Moment hierarchy for a compass-type model on a bond-depleted body-centred cubic lattice, K = (−0.6, −1)

Spins 1/2 with Pauli matrices σ = (X, Y, Z) sit on an infinite body-centred cubic lattice with 1/3 of its bonds removed. Its 3D cell has three sites (A, B1, B2), and B1(−1,0,0) is B1 shifted by (−1,0,0) cells. Each cell's eight bonds form two symmetry classes:
class 1, K₁ = −0.6: x-bonds A–B1, A–B1(−1,0,0), A–B1(0,1,0); y-bonds A–B2, A–B2(1,0,0), A–B2(0,−1,0) (making sheets)
class 2, K₂ = −1: z-bonds B1–B1(0,0,1), B2–B2(0,0,1) (making chains)
H = Σ K σᵞᵢσᵞⱼ counts each bond once. Here γ is the bond's own axis. Bound the ground-state energy per site, e.

Bounds and proved ranges are rounded outwards (lower ends down, upper ends up). Gaps and percentages come from the printed numbers.

Let k₁, k₂ be the means of ⟨σᵞσᵞ⟩ over each class. Then e = −1.2 k₁ − (2/3)k₂. A symmetry that permutes the bonds' axes permutes X, Y and Z with them, by a rotation that includes time reversal if the permutation is odd. Squares give a first bound. Products are symmetrized, so that anticommuting strings cancel, and a string outside H is bounded by ±1.
Call A site 0 and B1, B1(−1,0,0), B1(0,1,0), B2, B2(1,0,0), B2(0,−1,0) sites 1 to 6, with T₁ = X₀X₁+X₀X₂+X₀X₃+Y₀Y₄+Y₀Y₅+Y₀Y₆. For V = −4.2 + T₁,
  0 ≤ V² = 17.64 − 8.4 T₁ + T₁².
On average T₁ = 6k₁ and T₁² ≤ 18, so −50.4 k₁ ≥ −35.64.
Call B1 site 0 and A, A(1,0,0), A(0,−1,0), B1(0,0,1), B1(0,0,−1) sites 1 to 5, with T₁ = X₀X₁+X₀X₂+X₀X₃ and T₂ = Z₀Z₄+Z₀Z₅. For V = −2.8 + 0.7 T₁ + T₂,
  0 ≤ V² = 7.84 − 3.92 T₁ − 5.6 T₂ + 0.49 T₁² + 1.4 T₁T₂ + T₂².
On average T₁ = 3k₁, T₂ = 2k₂, T₁² ≤ 9, T₁T₂ = 0 and T₂² ≤ 4, so −11.76 k₁ − 11.2 k₂ ≥ −16.25.
Multiplying by 0.009921 and 5/84 and adding gives e ≥ −1.32085 + R, with the remainder R = 0.00002 k₁ (rounded away from zero). Since k₁ ≥ −1, R ≥ −0.00002. So e ≥ −1.3209.

Any state bounds e from above. These repeat a unit along the given cell vectors, perhaps with commuting or disjoint gates on top, so that interval arithmetic can evaluate them on the infinite lattice.
optimized unit | repeated by | e ≤
three unentangled spins | (1,0,0) (0,1,0) (0,0,1) | −0.9366
three spins with 8 commuting gates exp(−iθSᶻSᶻ), one a bond, in local axes | (1,0,0) (0,1,0) (0,0,1) | −1.0237
one 15-site cluster | (1,1,−2) (1,0,1) (0,1,2) | −0.9871
one 15-site cluster joined by three 4-site and one 3-site gate | (1,2,−1) (1,0,0) (0,1,2) | −1.0121

The matrix ⟨P†Q⟩ over any list of operators is positive semidefinite in every state. A ground state averaged over symmetries keeps its energy, so entries can be equated under translations and 12 point operations, and many vanish or coincide by spin symmetries and time reversal. Optimizing over the remaining entries, or moments, is a semidefinite program, whose dual certificate is verified in interval arithmetic. Lists are centred on A and B1, with 1 included, and reach is the sum of an operator's sites' distances from the centre, in bonds. For example, with A, B1, B2, B1(−1,0,0) as sites 0 to 3, the matrix's real part includes
P \ Q | X₀ | X₁ | X₃ | iZ₀Y₂
X₀ | 1 | k₁ | k₁ | k₁
X₁ | k₁ | 1 | ⟨X₁X₃⟩ | 0
X₃ | k₁ | ⟨X₁X₃⟩ | 1 | 0
iZ₀Y₂ | k₁ | 0 | 0 | 1

rung | operators added (how many at each centre) | moments | e ≥ | relative gap to −1.0237 | uncertified k₁, k₂ | seconds
1 | X, Y, Z to reach 1 (21+18); H's own bond strings to reach 1 (6+5) | 6 | −1.3200 | 29% | 0.71, 0.71 | <0.1
2 | X, Y, Z to reach 5 (777+762); H's own bond strings to reach 5 (102+111) | 339 | −1.3200 | 29% | 0.71, 0.71 | 0.4
3 | other Pauli strings on bonds to reach 5 (816+888) | 448 | −1.0931 | 6.8% | 0.56, 0.63 | 0.9
4 | products of spins two steps apart to reach 2 (297+270) | 934 | −1.0743 | 4.9% | 0.55, 0.61 | 2
5 | three-spin products to reach 2 (405+270) | 1387 | −1.0723 | 4.7% | 0.55, 0.61 | 2
6 | other Pauli strings on bonds to reach 9 (3984+4040); three-spin products to reach 5 (2187+2106) | 4054 | −1.0636 | 3.9% | 0.55, 0.61 | 27
Three-spin products live on connected triples.

Starting from rung 5's −1.0723, each group of operators is either dropped or extended by one shell, and the extensions' gains were used to choose rung 6:
operators | e ≥ if dropped | next reach (how many) | moments | e ≥ if extended
X, Y, Z | −1.1007 | not run | – | –
H's own bond strings | −1.0724 | 7 (264+248) | 2158 | −1.0721
other Pauli strings on bonds | −1.0985 | 7 (2112+1984) | 1579 | −1.0707
products of spins two steps apart | −1.0840 | 4 (1701+1611) | 2477 | −1.0698
three-spin products | −1.0743 | 3 (1053+891) | 1543 | −1.0685
Dropping X, Y, Z costs most, 0.0284 or 58% of that rung's gap. Of the extensions that were run, that of three-spin products gains most, 0.0038 or 7.8% of that rung's gap.

Rung 6 raises the −1.3209 worked out above to −1.0636, with a separate certificate that isn't printed. So −1.0636 ≤ e ≤ −1.0237, which is 0.0871 to 0.1270 below the unentangled state's −0.9366. Diagonalizing 12 sites with periods (1,1,−2) (1,0,1) (0,1,1) gives an uncertified −1.0843, which the lower bound rules out for the infinite lattice. Minimizing and maximizing a mean under rung 5 and e ≤ −1.0237 bounds it too.
symmetry-averaged mean | rung 6, uncertified | best trial state | proved range
k₁ | 0.550 | 0.526 | 0.411 to 0.649
k₂ | 0.605 | 0.589 | 0.367 to 0.795

At other values of K₁, rung 5 and a state with commuting gates, its repeating unit and angles chosen afresh for each row, give these bounds, beside the rung's uncertified means:
K₁ | e ≥ | e ≤ | relative gap | k₁ | k₂
−1.2 | −1.8026 | −1.7601 | 2.4% | 0.65 | 0.36
−1 | −1.5469 | −1.4888 | 3.9% | 0.62 | 0.45
−0.8 | −1.3030 | −1.2376 | 5.3% | 0.59 | 0.53
−0.4 | −0.8638 | −0.8254 | 4.7% | 0.47 | 0.73
−0.2 | −0.7138 | −0.7064 | 1.0% | 0.25 | 0.92
0.2 | −0.7138 | −0.7064 | 1.0% | −0.25 | 0.92